Searching for the best lower bound from a fixed number of operators: 5 electrons in 5 orbitals of Mn(CN)(CO)₄⁺ with its C10–O11 bond stretched to 2.00 Å

Mn(CN)(CO)₄⁺, trigonal bipyramidal at the metal, with its C10–O11 bond stretched from 1.15 to 2.00 Å. We keep 5 electrons in 5 localized ROHF/6-31G orbitals of the doublet, and freeze the other 88. Filled in the mean field: 1 = σ(C10–O11), 2 = p(O11). Half filled: 3 = d(Mn). Empty: 4 = pz(C10), 5 = p(C10).

Let a_p and b_p remove an up and a down electron from orbital p, and E_pq = a_p†a_q + b_p†b_q. Then H = Σ h_pq E_pq + ½ Σ (pq|rs) (E_pq E_rs − δ_qr E_ps) is defined by these rounded integrals, with h_pq = h_qp and (pq|rs) = (qp|rs) = (rs|pq). Any others are set to zero. That can drop small repulsion integrals, apart from their mean field, which we add to h. With that and the rounding, this H is only a model of the active space. Energies are in millihartree.
h11 = −2219, h22 = −2231, h33 = −1584, h44 = −1979, h55 = −1935, h12 = 4, h13 = 5, h15 = 8, h23 = 4, h25 = 28, h35 = −26
(11|11) = 549, (11|22) = 332, (11|33) = 270, (11|44) = 501, (11|55) = 495, (22|22) = 764, (22|33) = 139, (22|44) = 267, (22|55) = 265, (33|33) = 774, (33|44) = 263, (33|55) = 278, (44|44) = 588, (44|55) = 523, (55|55) = 574
(12|12) = 7, (13|13) = 13, (14|14) = 28, (15|15) = 28, (24|24) = 2, (25|25) = 22, (34|34) = 2, (35|35) = 5, (45|45) = 29
(11|13) = −24, (11|25) = 24, (11|35) = 8, (22|13) = −25, (22|15) = −2, (22|23) = −7, (22|25) = −87, (22|35) = 6, (33|13) = 68, (33|15) = −6, (33|23) = 3, (33|25) = 18, (33|35) = −35, (44|13) = −22, (44|25) = 35, (44|35) = 10, (55|13) = −19, (55|23) = 2, (55|25) = 43, (55|35) = 12
(12|15) = 6, (13|35) = −6, (14|34) = −2, (23|25) = 2, (24|45) = 4

E₀ is the lowest energy of this finite-basis H for 5 electrons with total spin 1/2. ⟨H⟩ is linear in the moments γ_pq = ⟨E_pq⟩ and Γ(pq|rs) = ⟨E_pq E_rs⟩ − δ_qr γ_ps, the spin-free one- and two-electron reduced density matrices (RDMs). As H is real, we can take the state to be real, with γ_pq = γ_qp and Γ(pq|rs) = Γ(rs|pq) = Γ(qp|sr). Minimizing ⟨H⟩ over all values of the moments that meet a chosen set of necessary conditions is a semidefinite program, and gives a lower bound (the variational 2-RDM method, or bootstrap).

Our operators are the excitations E_pq, the triplet excitations M_pq = √6 b_p†a_q, the singlet pairs S_pq = b_q a_p + b_p a_q, the triplet pairs T_pq = √6 a_q a_p, the hole pairs S† and T†, and c_p = √2 a_p and c†. The square roots only clear fractions. Averaging a state over all directions of its spin leaves γ and Γ unchanged, so we always do so, for trial states too. Then γ and Γ determine the averages of our operators' products. Normal ordering gives
⟨E_pq†E_rs⟩ = δ_pr γ_qs + Γ(qp|rs)
⟨M_pq†M_rs⟩ = 3δ_pr γ_qs − Γ(qp|rs) − 2Γ(qs|rp)
⟨S_pq†S_rs⟩ = Γ(pr|qs) + Γ(ps|qr)
⟨c_p†c_q⟩ = γ_pq
For holes, replace γ_pq by 2δ_pq − γ_pq, and add 2δ_pq w_rs + 2δ_rs w_pq − δ_ps w_rq − δ_rq w_ps to each Γ(pq|rs), where w = δ − γ.

The N-representability conditions that we impose are:
- Sum rules, two for the number of electrons and one for the total spin: Σ γ_pp = 5, Σ_r Γ(pq|rr) = 4γ_pq and Σ Γ(pq|qp) = −4.
- Box bounds: 0 ≤ γ_pp ≤ 2, 0 ≤ Γ(pp|qq) ≤ 4, and any other γ is within ±1 and Γ within ±2.
- ⟨A†A⟩ ≥ 0 for each single operator A above.
- The square O†O has ⟨O†O⟩ ≥ 0 for every real combination O of the operators in a chosen basis, so that their moment matrix ⟨A†B⟩ is positive semidefinite. It has a block for each type of operator, and the constant 1 counts as type E. Complete blocks give the P (S, T), Q (S†, T†) and G (E, M) conditions.

This H is small enough to diagonalize, so we do that first. To make a trial state, we take the main kets of the exact lowest state, and optimize and round their amplitudes. This trial state, which we don't normalize, gives an upper bound. In its kets, pq creates the singlet pair a_p†b_q† + a_q†b_p†, pp creates a_p†b_p†, and a lone p creates a_p†.
ψ = 100|11 22 3⟩ + 14|13 22 5⟩ − 10|22 44 3⟩ − 8|22 55 3⟩ + 6|11 22 5⟩ + 5|15 22 3⟩ − 2|11 55 3⟩ − 2|22 33 1⟩ − 2|22 44 1⟩ − |22 55 1⟩
Its energy is U ≈ −7058.864, and its correlation energy, counted from its first ket, is 6.9. The orbitals hold 1.94, 2.00, 1.00, 0.02 and 0.05 electrons, each rounded separately. By the gap we mean U minus the lower bound, and by a gain or loss a rise or fall of the lower bound. We also solve with complete blocks beforehand, and use that bound and E₀ to judge our progress and decide when to stop.

We start with the operators that come nearest to annihilating ψ, those whose ⟨A†A⟩ in ψ is under 0.1 times its average over all states with this number and spin:
Block E: all but the constant, E11, E22, E31, E32, E33, E41, E42, E43, E51, E52 and E53
Block M: all but M12, M31, M32, M33, M41, M42, M43, M51, M52 and M53
Block S: all but S11, S12, S13, S22 and S23
Block S†: all but S13†, S34†, S35†, S44†, S45† and S55†
Block T: all but T12, T13, T23 and T25
Block T†: all but T14†, T34†, T35† and T45†
Block c: c4, c5
Block c†: c1†, c2†
The bound is then −7544.

We may add 15 operators, and want the smallest gap. We first choose them greedily. At each step we look for single operators or small groups that would rule out the current minimizer, and shortlist them, mainly by cheap estimates that use ψ. We try each candidate by solving again, and keep the one that raises the bound most per operator. Those that we show or work through are picked afterwards: the winner, and a sample that favours large gains and violations. Choices are made before rounding, and ties or very near ties are broken arbitrarily. Gains, losses and computed bounds follow from the rounded gaps, so a very small gain or loss shows as zero. Moments, matrix entries, weights and other diagnostics are each rounded from unrounded values, so they can disagree in the last digits, or show as zero when small. Numbers are computed in floating point unless they are called proved. Proved bounds are rounded outwards, and the windows between them come from the printed numbers, as do percentages. By the minimizer we mean the optimal moments, taken near their analytic centre if they aren't unique.

The dual solution is a certificate: it writes ⟨H⟩ as the bound plus nonnegative terms, such as weighted squares. A term's slack is its value in ψ, so the slacks add up to the gap and show where the bound, or ψ, falls short. In a tight certificate, an operator's square can therefore have a large weight only if the operator nearly annihilates ψ. A certificate's split into squares isn't unique, so squares that we quote in different places can come from different splits. In tables, O combines the new operators, and perhaps some already in the basis, so that its square has a negative average at the minimizer.

Step 1. The gap is 485. We try 47 candidates, and show 10.
Slack in each block or other part of the certificate, leaving out any that rounds to zero: box bounds 384, single operators 88, E 2, M 8, S 1, S† 1, T 1.
The off-diagonal moments that lower the minimizer's energy most, relative to ψ, are Γ(13|33) = −2 (0.02 in ψ; coefficient 136 in ⟨H⟩, counting every term with this moment), Γ(13|22) = 2 (0.07 in ψ; coefficient −50 in ⟨H⟩), Γ(11|25) = −2 (0.00 in ψ; coefficient 48 in ⟨H⟩) and Γ(11|13) = 1.42 (0.03 in ψ; coefficient −48 in ⟨H⟩).
add | O | ⟨O†O⟩ | in ψ | gain
E33 | E33 + 0.9 E13 − 0.7 E44 | −4.4 | 1.1 | 147
E43 | E14 − E43 | −3.0 | 1.0 | 8
M33 | M13 − 0.9 M33 | −6.7 | 2.6 | 122
M41 | M34 + M41 | −10 | 5.7 | 52
S11 | S11 + S55 | −7.6 | 3.2 | 117
S11, S13, S22 | S44 + 0.8 S11 − 0.8 S13 + 0.4 S22 | −18 | 3.0 | 388
S13 | S33 + 0.9 S13 | −6.6 | 0.88 | 163
S13† | S33† + 0.9 S13† | −9.2 | 0.01 | 284
S13†, S35†, S44† | S22† + S44† − 0.7 S13† + 0.7 S35† | −20 | 4.2 | 370
S13†, S44†, S55† | S44† + 0.9 S11† − 0.7 S13† + 0.5 S55† | −17 | 4.0 | 444
We keep S13†, which puts a singlet pair into σ(C10–O11) and d(Mn).

Step 2. The gap is 201.1. We try 45 candidates, and show 7.
Off the diagonal, the energy is lowered most by Γ(13|22) = 2 (0.07 in ψ; coefficient −50 in ⟨H⟩), Γ(11|25) = −2 (0.00 in ψ; coefficient 48 in ⟨H⟩), γ25 = −1 (0.00 in ψ; coefficient 56 in ⟨H⟩) and Γ(15|15) = −2 (−0.15 in ψ; coefficient 28 in ⟨H⟩).
The minimizer has γ25 = −1 (0.00 in ψ; coefficient 56 in ⟨H⟩), γ22 = 2 and γ55 = 0. For O = c2† − 0.4 c5†,
⟨O†O⟩ = [2 − γ22] + 0.16[2 − γ55] + 0.8γ25 = 0.00 + 0.32 − 0.80 = −0.48, against 0.31 in ψ.
Adding c5† would constrain γ15, whose box-bound term has slack 2. It gains 2.3.
Other candidates:
add | O | ⟨O†O⟩ | in ψ | gain
E41 | E14 + 0.6 E41 | −1.7 | 0.49 | 54.8
E42 | E24 + 0.6 E42 | −1.7 | 0.71 | 5.8
M52 | M23 + M25 − M52 | −18 | 5.6 | 52.6
S11 | S44 + 0.6 S11 | −3.4 | 1.0 | 106.8
S11, S13, S22 | S44 − 0.7 S13 + 0.5 S11 + 0.4 S22 | −12 | 1.7 | 192.8
S34† | S14† + 0.6 S34† | −0.84 | 0.36 | 1.9
We keep S11, which takes a singlet pair from σ(C10–O11). The new certificate has S11 in the square of S44 + S55 + 0.33 S11 + 0.17 S33 + …, with weight 21, and its cross terms with S11 supply all of the coefficient 28 of Γ(15|15) in ⟨H⟩.

Step 3. The gap is 94.3. We try 42 candidates.
As a check, we then solve for each operator not yet in block E, with these gains: the constant → 3.6; E11 → 3.7; E22 → 3.6; E31 → 21.0; E32 → 9.4; E33 → 3.5; E41 → 6.9; E42 → 5.7; E43 → 7.2; E51 → 2.6; E52 → 51.3; E53 → 17.0.
And for each not yet in block M: M12 → 0.0; M31 → 15.4; M32 → 8.0; M33 → 22.9; M41 → 7.1; M42 → 5.7; M43 → 7.1; M51 → 2.6; M52 → 52.6; M53 → 16.0.
And for each not yet in block S: S12 → 1.9; S13 → 31.4; S22 → 54.8; S23 → 0.0.
And for each not yet in block S†: S34† → 1.6; S35† → 26.4; S44† → 13.2; S45† → 2.0; S55† → 46.3.
And for each not yet in block T: T12 → 1.5; T13 → 14.6; T23 → 0.0; T25 → 0.0.
And for each not yet in block T†: T14† → 0.0; T34† → 0.0; T35† → 14.3; T45† → 1.9.
And for each not yet in block c: c1 → 0.0; c2 → 1.4; c3 → 0.0.
And for each not yet in block c†: c3† → 1.4; c4† → 0.0; c5† → 1.9.
The best of these is also the best of our candidates. We keep S22, which takes a singlet pair from p(O11). The new certificate has S22 in the square of S55 − 0.19 S33 + 0.18 S35 + 0.14 S22 + …, with weight 38, and its cross terms with S22 supply all of the coefficient 22 of Γ(25|25) in ⟨H⟩.

Step 4. The gap is 39.5. We try 35 candidates, and show 8.
Terms with most slack, taking at most one from each block: 12(2 − Γ(13|35)) has 21; 4.0(2 − Γ(14|34)) has 8.
The minimizer has Γ(13|35) = 2 (0.23 in ψ; coefficient −12 in ⟨H⟩). For A = S13† and B = S35†,
⟨A†A⟩ = 2 − γ11 − γ33 + Γ(11|33) + Γ(13|31) = 0.18
⟨A†B⟩ = −γ15 + Γ(13|35) + Γ(15|33) = 2.03, ⟨B†B⟩ = 2 − γ33 − γ55 + Γ(33|55) + Γ(35|53) = 0.96
So O = A − 0.8B has ⟨O†O⟩ = −2.5, against 0.33 in ψ.
Adding S35† would constrain Γ(13|35), whose box-bound term has slack 21.2. It gains 18.0.
Other candidates:
add | O | ⟨O†O⟩ | in ψ | gain
E31 | E35 − 0.8 E31 | −2.6 | 0.37 | 20.3
E41 | E34 − 0.6 E41 | −1.7 | 0.69 | 6.4
E43 | E14 − 0.8 E43 | −2.5 | 0.62 | 7.1
E53 | E13 − 0.8 E53 | −2.5 | 0.33 | 16.5
M43 | M14 + 0.8 M43 | −7.6 | 1.9 | 7.0
S13 | S44 − 0.9 S13 | −6.2 | 0.79 | 31.2
c3† | c1† + 0.6 c3† | −0.71 | 0.38 | 1.2
We keep S13, which takes a singlet pair from σ(C10–O11) and d(Mn). To see why S35 and S13 go together, note that S35|13 22 5⟩ = S13|11 22 3⟩ and S35|15 22 3⟩ = S13|11 22 3⟩. In ψ, |13 22 5⟩, |15 22 3⟩ and |11 22 3⟩ have amplitudes 14, 5 and 100, so they cancel in S35 − 0.19 S13. Its square averages to 0.0017 in ψ, against 0.041 for S35 alone. The new certificate has S13 in the square of S35 − 0.31 S13 + 0.17 S44 + 0.05 S33 + …, with weight 19, and its cross terms with S13 supply all of the coefficient −12 of Γ(13|35) in ⟨H⟩.

Steps 5 to 11, showing only what we keep:
step | gap | add | O | ⟨O†O⟩ | in ψ | gain
5 | 8.32 | S55† | S22† + 0.2 S55† | −0.090 | 0.12 | 3.66
6 | 4.66 | S44† | S11† + 0.2 S44† | −0.084 | 0.069 | 1.57
7 | 3.09 | T13 | T35 − 0.2 T13 | −0.10 | 0.050 | 0.63
8 | 2.464 | E41 | E14 + 0.1 E41 | −0.013 | 0.0007 | 0.276
9 | 2.188 | E51 | E15 + 0.1 E51 | −0.016 | 0.0024 | 0.187
10 | 2.001 | E11, E33 | E25 − 0.6 E33 + 0.3 E11 | −0.045 | 0.011 | 0.360
11 | 1.641 | S35† | S22† + 0.4 S33† + 0.2 S35† | −0.037 | 0.026 | 0.162

With 12 operators added, the bound is −7060.343 and the gap is 1.479. We stop here, because the gap is already small enough. From now on we allow only 12 operators, instead of 15.

Later choices can make earlier ones redundant, so we next try swaps. We take out each of the added operators in turn, try up to 20 likely others in its place, and list the best of them. For up to seven rounds we make the best swap, unless it gains very little. After the first round, a table may show only the best swap and a random sample of the others.

Swap 1. The gap is 1.479.
Terms with most slack: the square of S55 + 0.59 S33 + 0.56 S44 − 0.26 S35 + … with weight 23 has 0.26; the square of M13 + 0.41 M11 − 0.36 M25 + 0.16 M23 + … with weight 3.2 has 0.26.
take out | gap without it | put in | gap then
E11 | 1.719 | 1 | 1.533
E33 | 1.850 | 1 | 1.568
E41 | 1.876 | M33 | 1.593
E51 | 1.762 | M53 | 1.598
S11 | 7.27 | M33 | 6.50
S13 | 3.81 | E31 | 1.631
S22 | 1.544 | M33 | 1.352
S13† | 1.903 | 1 | 1.474
S35† | 1.641 | M52 | 1.497
S44† | 1.642 | M33 | 1.522
S55† | 3.79 | M52 | 2.378
T13 | 1.907 | M33 | 1.351
Without T13, the minimizer has Γ(11|35) = 0.22 (0.12 in ψ; coefficient 16 in ⟨H⟩) and Γ(13|31) = −0.72 (−0.93 in ψ; coefficient 13 in ⟨H⟩). For A = M15, B = M13, C = M11 and D = M33,
⟨A†A⟩ = 3γ55 − 2Γ(11|55) − Γ(15|51) = 0.117
⟨A†B⟩ = 3γ35 − 2Γ(11|35) − Γ(13|51) = 0.000, ⟨B†B⟩ = 3γ33 − 2Γ(11|33) − Γ(13|31) = 0.04
⟨A†C⟩ = 3γ15 − 3Γ(11|15) = 0.01, ⟨B†C⟩ = 3γ13 − 3Γ(11|13) = −0.10, ⟨C†C⟩ = 3γ11 − 3Γ(11|11) = 0.30
⟨A†D⟩ = −2Γ(13|35) − Γ(15|33) = −0.67, ⟨B†D⟩ = −3Γ(13|33) = −0.09, ⟨C†D⟩ = −Γ(11|33) − 2Γ(13|31) = −0.37, ⟨D†D⟩ = 3γ33 − 3Γ(33|33) = 2.94
So O = A + 0.6B + 0.4C + 0.3D has ⟨O†O⟩ = −0.12, against 0.12 in ψ.
We swap T13 for M33.

Swap 2. The gap is 1.351.
take out | gap without it | put in | gap then
E51 | 1.798 | M51 | 1.459
M33 | 1.907 | M31 | 1.477
S22 | 1.400 | M51 | 1.033
S13† | 1.649 | M51 | 1.266
S44† | 1.581 | M51 | 1.165
S55† | 3.94 | M52 | 2.269
Without S22, the minimizer has Γ(15|15) = −0.20 (−0.15 in ψ; coefficient 28 in ⟨H⟩) and Γ(15|51) = −0.019 (−0.031 in ψ; coefficient 28 in ⟨H⟩). For A = M15, B = M33 and C = M51,
⟨A†A⟩ = 3γ55 − 2Γ(11|55) − Γ(15|51) = 0.091
⟨A†B⟩ = −2Γ(13|35) − Γ(15|33) = −0.48, ⟨B†B⟩ = 3γ33 − 3Γ(33|33) = 2.97
⟨A†C⟩ = −3Γ(15|15) = 0.60, ⟨B†C⟩ = −2Γ(13|35) − Γ(15|33) = −0.48, ⟨C†C⟩ = 3γ11 − 2Γ(11|55) − Γ(15|51) = 5.69
So O = A + 0.1B − 0.1C has ⟨O†O⟩ = −0.029, against 0.011 in ψ.
We swap S22 for M51.

Swap 3. The gap is 1.033.
Slack by part: E 0.31, M 0.25, S 0.27, S† 0.14, T† 0.06.
Terms with most slack: the square of M15 + 0.5 M22 + 0.3 M11 + 0.25 M13 + … with weight 12 has 0.19; the square of E33 − 0.51 E11 − 0.43 E55 + 0.42 E13 + … with weight 69 has 0.15; the square of S55 + 0.88 S44 + 0.58 S33 − 0.27 S35 + … with weight 15 has 0.14.
take out | gap without it | put in | gap then
E11 | 1.555 | 1 | 1.088
E51 | 1.516 | E31 | 1.284
M51 | 1.400 | E31 | 1.325
S13† | 1.353 | 1 | 1.021
S35† | 9.04 | M52 | 1.032
Without S13†, the minimizer has γ13 = 0.074 (0.03 in ψ; coefficient 10 in ⟨H⟩), γ33 = 0.9959, Γ(13|31) = −0.82, Γ(13|33) = 0.022 and Γ(33|33) = 0.001. For O = E33 + 0.3 E13 − 1,
⟨O†O⟩ = [γ33 + Γ(33|33)] + 0.09[γ33 + Γ(13|31)] + 1 + 0.6Γ(13|33) − 2γ33 − 0.6γ13 = 0.9969 + 0.0158 + 1.0000 + 0.0132 − 1.9918 − 0.0444 = −0.0103, against 0.0008 in ψ.
We swap S13† for the constant.

Swap 4. The gap is 1.021.
take out | gap without it | put in | gap then
1 | 1.353 | E22 | 1.021
E11 | 1.109 | M52 | 0.991
E51 | 1.596 | E31 | 1.441
S11 | 5.86 | M31 | 5.72
S35† | 9.02 | M52 | 1.009
Without E11, the minimizer has Γ(22|55) = 0.115 (0.089 in ψ). For A = M25, B = M55 and C = M52,
⟨A†A⟩ = 3γ55 − 2Γ(22|55) − Γ(25|52) = 0.0027
⟨A†B⟩ = −3Γ(25|55) = 0.016, ⟨B†B⟩ = 3γ55 − 3Γ(55|55) = 0.12
⟨A†C⟩ = −3Γ(25|25) = 0.156, ⟨B†C⟩ = 3γ25 − 3Γ(25|55) = 0.01, ⟨C†C⟩ = 3γ22 − 2Γ(22|55) − Γ(25|52) = 5.82
So O = A − 0.1B − 0.03C has ⟨O†O⟩ = −0.0034, against 0.0017 in ψ.
We swap E11 for M52.

Swap 5. The gap is 0.991.
take out | gap without it | put in | gap then
1 | 81.2 | E11 | 1.293
E33 | 86.1 | S13† | 1.393
E41 | 1.209 | E52 | 1.149
E51 | 1.559 | E31 | 1.419
M33 | 2.029 | M31 | 1.456
M51 | 1.420 | S13† | 1.345
M52 | 1.109 | E11 | 1.021
S11 | 5.78 | M31 | 5.65
S13 | 2.767 | S13† | 1.447
S35† | 1.106 | E11 | 1.009
S44† | 5.17 | S22 | 1.139
S55† | 2.097 | E11 | 1.755
These swaps would gain very little, if anything, so we stop.

A greedy search favours the blocks that it has already opened. So for each block that lacks more than 5 operators at the start, we also try filling it first, and using the others only once it stops gaining. In both stages we undo any last steps that gain little per operator. These are the operators picked, with the gap after each:
Block E first: E33 → 338; the constant → 193.3; E41 → 141.5; E51 → 92.3; E52 → 43.9; E31 → 22.87; E42 → 18.92; E11 → 17.50; E43 → 16.37; S11 → 4.90; S55† → 2.740; M33 → 2.071.
Block M first: M31 and M33 → 240.7; M51 → 187.8; M52 → 137.9; M41 → 93.7; M43 → 81.7; M42 → 77.8; M53 → 74.4; S13† → 19.20; S11 → 5.23; S44† → 3.54; S55† → 2.046.
Block S† first: S13† → 201.1; S55† → 104.7; S44† → 41.4; S35† → 18.12; S45† → 17.04; S11 → 9.38; S13 → 2.805; M33 → 2.299; M51 → 1.891; E11, E33 and E51 → 1.287.
We also try a beam search, with a tighter shortlist. It extends each basis by only its most promising candidates, and keeps the best four such bases of each size, counting those with equal gaps as one. It picks these, with the gap after each: S13† → 201.1; S11 → 94.3; M52 → 41.7; S13 → 10.88; S44† → 5.59; S55† → 3.22; M33 → 2.531; M51 → 1.996; S35† → 1.724; E51 → 1.590; the constant and E33 → 1.165.

We can also work downwards, by completing blocks and then repeatedly dropping the new operators that the certificate needs least, until few enough are left:
blocks completed | new operators | gap with them all | left after pruning | gap
all | 47 | 0.734 | 1, E33, E41, E51, E52, M33, M51, M52, S11, S13, S44†, S55† | 1.034

The best choice that we kept is the constant, E33, E41, E51, M33, M51, M52, S11, S13, S35†, S44† and S55†, with a gap of 0.991 against the greedy 1.479. It has 8 operators in common with the greedy choice.

Completing every block, which gives all of P, Q and G, would leave a gap of 0.734. Adding the T1 and T2 conditions as well, ⟨O†O + OO†⟩ ≥ 0 for every cubic O, would leave 0.240.

The sum-of-squares certificate for the conditions that we chose, rounded to rational numbers and verified in exact arithmetic, proves E₀ ≥ −7059.856. These are some of its main squares:
weight | operator | slack
311 | E33 + 0.28 E13 − 0.09 E35 − 1 + … | 0.14
48 | E15 + 0.14 E21 + 0.09 E51 + 0.08 E12 + … | 0.07
37 | S44 + 0.2 S55 + 0.13 S11 − 0.03 S13 + … | 0.05
26 | E14 + 0.11 E41 + 0.11 E34 − 0.04 E45 + … | 0.03
18 | S55 + 0.14 S25 + 0.09 S11 − 0.08 S15 + … | 0.08
13 | M15 + 0.24 M11 − 0.21 M44 + 0.18 M33 + … | 0.12
Note that E33|11 22 3⟩ = |11 22 3⟩. So this ket of ψ is annihilated by E33 − 1. Its square averages to 0.004 in ψ, against 1.0 for E33 alone.
Note that E15|22 55 3⟩ = E51|11 22 3⟩. These kets have amplitudes −8 and 100 in ψ, so they cancel in E15 + 0.08 E51. Its square averages to 0.0017 in ψ, against 0.014 for E15 alone.
Note that S44|22 44 3⟩ = S11|11 22 3⟩. These kets have amplitudes −10 and 100 in ψ, so they cancel in S44 + 0.1 S11. Its square averages to 0.0017 in ψ, against 0.040 for S44 alone.

With the trial state, we have proved −7059.856 ≤ E₀ ≤ −7058.864, a window of 0.992, or 14% of ψ's correlation energy. Our earlier diagonalization gave E₀ ≈ −7058.970, so the lower bound is off by 0.886 and the upper by 0.106.